Boundary terms in a cluster bound for the Kondo lattice model on the triangular lattice at n = 1

Spin-½ electrons move on an infinite two-dimensional lattice. Each site i also has a localized spin ½, labelled i′. The bond vectors, in the lattice basis, are (1,0), (0,1), (1,1). Each site has six bonds.

  H = −Σ_bonds t T_ij + Σ_sites J_K S_i·S_i′,

with T_ij = Σ_σ (c†_iσ c_jσ + h.c.), n_i = n_i↑ + n_i↓ and S_i the spin at i. Here t = 1 and J_K = 6. There is n = 1 electron per site, and e is the ground-state energy per site.

Take the cluster 00 01 10, with sites numbered 1 to 3 in that order. Sites are named by position, so 10 is the site at (1,0). Which equalities between the means of equivalent operators raise its lower bound on e most, starting from equal weights?

Bounds are rounded outwards (lower ones down, upper ones up). Gaps and percentages come from the printed numbers.

Averaging a ground state over the lattice's symmetries keeps its energy and gives equivalent terms equal means. So if a cluster operator h has the same total coefficient, for each type of term, as one cell of H − μ Σ n_i, then e − μ = ⟨h⟩, which is at least the lowest level λ of h over all sectors of particle number and Sᶻ. Each bound has its own best μ, and a cluster's means refer to a mixture of the lowest states of h with the right density. The cluster has the bonds 12 13. Equal weights give
  h = −1.5(T_12 + T_13) + 2(S_1·S_1′ + S_2·S_2′ + S_3·S_3′) − μ[(1/3)(n_1 + n_2 + n_3)],
and e ≥ −6.1377 at μ ≈ 0.00. The largest sector has 56 states. Some of the means that should agree are (uncertified)
  S_1·S_1′ −0.382, S_2·S_2′ −0.551.

Upper bounds come from trial states. Uncorrelated sites, filled at random so as to minimize just the on-site terms, have energy −4.5. A Fermi sea among frozen local spins (hardly any net spin) gives e ≤ −2.4773. Separate strips holding 11/15 of the bonds, in matrix-product states of bond dimension 120, give e ≤ −4.7431. A gap is the distance from a lower bound to −4.7431, relative to the energy −4.5 + 4.7431 = 0.2431 gained over the uncorrelated sites.

If operators F and G are equivalent in the lattice, a multiple of F − G may be added to h, and the best one forces ⟨F⟩ = ⟨G⟩. Below, operators are averaged over the permutations generated by (2 3). We write d_i = n_i↑ n_i↓. For the five types of operator whose means disagree most, among simple ones on up to three orbitals, imposing just the most violated relation gives
  n_2 S_1·S_1′ − n_1 S_2·S_2′, with mean 0.169: e ≥ −5.7814;
  S_1·S_1′ − S_2·S_2′, with mean 0.169: e ≥ −5.6760;
  n_2 d_1 − n_1 d_2, with mean 0.069: e ≥ −5.9598;
  d_1 − d_2, with mean 0.068: e ≥ −6.1096;
  d_2 S_1·S_1′ − d_1 S_2·S_2′, with mean 0.064: e ≥ −5.8533.
Each step below makes such trials and keeps the best, reoptimizing all coefficients. An arrow is a translation, and ~ another symmetry.
step | F | G | their sites | ⟨F⟩, ⟨G⟩ before | both after | lower bound | its rise as a share of the starting gap
1 | S_1·S_1′ | S_2·S_2′ | 00 → 01 | −0.382, −0.551 | −0.519 | −5.6760 | 33%
2 | S_1′·S_2 | S_1·S_2′ | 00 01 ~ 00 01 | 0.135, 0.098 | 0.091 | −5.6507 | 1.8%
3 | d_1 S_1′·S_2 | d_2 S_1·S_2′ | 00 01 ~ 01 00 | 0.003, −0.001 | 0.002 | −5.6475 | 0.2%
4 | n_2 S_1·S_2′ | n_1 S_1′·S_2 | 01 00 ~ 00 01 | 0.095, 0.088 | 0.091 | −5.6365 | 0.8%

Steps 2, 3 and 4 bring in operators that h did not contain. Rounded to three decimals, the final certificate, at μ = 0, adds to h
  3.481(S_1·S_1′ − S_2·S_2′) + 1.922(S_1′·S_2 − S_1·S_2′) + 5.433(d_1 S_1′·S_2 − d_2 S_1·S_2′) + 2.716(n_2 S_1·S_2′ − n_1 S_1′·S_2).
With 0, 1, 2, … electrons the lowest levels are about 0.00, −5.19, −5.636, −5.637, −5.637, −5.19, 0.00. The proved minimum gives e ≥ −5.6366. A separate certificate, not shown, has less rounded coefficients, and its own minimum over all particle numbers gives −5.6365.

Optimizing the weights of H's terms imposes 2 relations and gives −5.6760. Whole families (on any orbitals, primed or not), with X_ij = Σ_σ (c†_iσ c_jσ + h.c.) n_i,−σ and S_ij = ½ c†_i σ c_j + h.c. (σ being the Pauli matrices), add to that:
family | more relations | lower bound | share of that gap closed
+ d_k S_i·S_j | 3 | −5.6479 | 3.0%
+ S_i·S_j | 1 | −5.6507 | 2.7%
+ n_k S_i·S_j | 3 | −5.6517 | 2.6%
+ d_i | 1 | −5.6544 | 2.3%
+ n_i d_j | 1 | −5.6548 | 2.3%
+ the families on up to two orbitals together | 4 | −5.6469 | 3.1%
+ the families on up to three orbitals together | 11 | −5.6362 | 4.3%
The single families' largest mismatches at the optimized weights are d_2 S_1·S_1′ 0.002 against d_1 S_2·S_2′ −0.033; S_1′·S_2 0.135 against S_1·S_2′ 0.098; n_1 S_1′·S_2 0.135 against n_2 S_1·S_2′ 0.098; d_1 0.114 against d_2 0.067; n_2 d_1 0.057 against n_1 d_2 0.010.
The families X_ij and S_k·S_ij, with two relations in all, gain next to nothing alone and have no row. The last row took 0.1 s from a warm start, and the four chosen relations reach 99.9% of its gain over their starting point.

The gap 0.8931 of the best bound splits among the terms of H by the difference of their uncertified means:
term | coefficient per site | mean in the bound | in the best trial state | part of the gap
S_i·S_i′ | 6 | −0.5265 | −0.7102 | −1.102
T_ij | −3 | 0.8257 | 0.1607 | 1.995

Result: −5.6362 ≤ e ≤ −4.7431, a gap of 367%. The lower bound comes from adding the families on up to three orbitals together, by a separate certificate that is not shown.